A donor in a square quantum well in a strong magnetic field

A unit charge sits at the origin, and the electron is kept to −2 < z < 2 by hard walls, with no image forces. In effective atomic units the nonrelativistic electron has H = ½(p + A)² − 500 − 1/r, with A = 500(−y, x, 0), so B = 1000, and the lowest Landau level is at 0. In the 3D continuum, enclose E, the lowest level with L_z = −2.

Bounds, including those on constants and percentages, are rounded outwards (lower ones down, upper ones up), as are the least and greatest depths. Gaps and percentages come from the printed numbers.

Binding is measured from the empty well's lowest level, (1/32)π² ≈ 0.308425.

The Landau level n costs 1000n. Let Vₙ(z) be the attraction's element between levels 0 and n. A unit charge at the origin has V₀ = √500·[(3 − 4ζ² + 4ζ⁴)g + 6ζ − 4ζ³]/8, with ζ = √500·|z| and g = √π exp(ζ²) erfc ζ. That peaks at (3/8)√(500π) ≤ 14.87, where (Vₙ/V₀)² = 1/12, 3/128 and 5/512 for n = 1, 2, 3, and falls as 1/|z| − 0.003/|z|³. On n ≥ 1, a computed matrix norm gives 1/r ≤ 0.53n√B, so the attraction and E use at most 0.53/√1000 + 0.30843/1000 ≤ 0.018 of those levels' cost. Completing the square on them puts E between the lowest levels of the 1D wells V₀ and
  W = V₀ + Y/0.982,  Y = Σ Vₙχₙ over all n ≥ 1.
Freezing z gives χₙ = Vₙ/(1000n), and Schur's test allows the smoothed χₙ = (1000n + ½p_z²)⁻¹Vₙ, taken on the whole line. The table's Y is summed from unrounded Vₙ.
z | axial attraction | V₀ | V₁ | V₂ | frozen Y | smoothed Y
0 | ∞ | 14.9 | 4.29 | 2.3 | 0.022 | 0.018
0.02 | 50.0 | 14.0 | 3.63 | 1.7 | 0.015 | 0.013
0.04 | 25.0 | 12.4 | 2.55 | 1.0 | 0.0071 | 0.0072
0.08 | 12.5 | 9.22 | 1.14 | 0.29 | 0.0013 | 0.0016
0.16 | 6.25 | 5.65 | 0.288 | 0.033 | 8.4e-5 | 9.8e-5
0.4 | 2.50 | 2.45 | 0.0252 | 6.2e-4 | 6.3e-7 | 6.6e-7
1.6 | 0.625 | 0.624 | 4.21e-4 | 6.9e-7 | 1.8e-10 | 1.8e-10

The nodes of u″ = −q²u, q² = 2(depth + ε), count the levels below ε. Take ε = −5.43 with the frozen W's greatest depth in each step, and ε = −4.11 with V₀'s least. Start from u′(0) = 0, by symmetry, and carry q and u′/u unrounded.
z | greatest | q | final u′/u | least | q | final u′/u
0 to 0.03 | 14.9 | 4.35 | −0.571 | 13.2 | 4.26 | −0.548
0.03 to 0.05 | 13.3 | 3.97 | −0.897 | 11.4 | 3.82 | −0.850
0.05 to 0.07 | 11.6 | 3.51 | −1.17 | 9.9 | 3.40 | −1.10
0.07 to 0.09 | 9.93 | 3.00 | −1.38 | 8.58 | 2.99 | −1.31
0.09 to 0.12 | 8.61 | 2.52 | −1.64 | 7.06 | 2.43 | −1.55
0.12 to 0.15 | 7.08 | 1.82 | −1.83 | 5.94 | 1.91 | −1.74
0.15 to 0.2 | 5.97 | 1.04 | −2.07 | 4.65 | 1.04 | −1.96
0.2 to 0.25 | 4.68 | 1.22i | −2.22 | 3.81 | 0.775i | −2.14
0.25 to 0.34 | 3.83 | 1.79i | −2.42 | 2.86 | 1.58i | −2.37
0.34 to 0.5 | 2.88 | 2.26i | −2.60 | 1.97 | 2.07i | −2.70
0.5 to 2 | 1.98 | 2.63i | 2.29 | 0.499 | 2.69i | 3.44 (after a node)
With 0 and 1 nodes in z > 0, −5.43 ≤ E ≤ −4.11.

With fine steps, and χ₁ to χ_N smoothed and used in the trial f(z)(|0⟩ + Σχₙ|n⟩):
N | lower | upper | gap/binding | seconds
0 | −4.8052 | −4.8022 | 0.059% | 0.2
1 | −4.80501 | −4.80431 | 0.014% | 0.2
3 | −4.80499 | −4.80457 | 0.0082% | 0.2
10 | −4.80499 | −4.80461 | 0.0074% | 0.3
40 | −4.80499 | −4.80461 | 0.0074% | 0.2
Relative gaps use the electron's binding energy at the best upper bound, 5.113035. The adiabatic approximation, which keeps V₀ alone, has its level between −4.80252 and −4.80222. So the fine steps account for a gap of at most 0.0059%, and that approximation misses between 0.040% and 0.055% of the binding.

The adiabatic state has ⟨V₀⟩ ≈ 6.53 and √⟨z²⟩ ≈ 0.297 (uncertified), and rms distance from the axis √(6/1000) ≈ 0.0775.

Varying B:
B | lower | upper
1000 | −4.80499 | −4.80461
3000 | −6.74654 | −6.74604
7000 | −8.62542 | −8.62477
15000 | −10.63355 | −10.63271
30000 | −12.7436 | −12.7425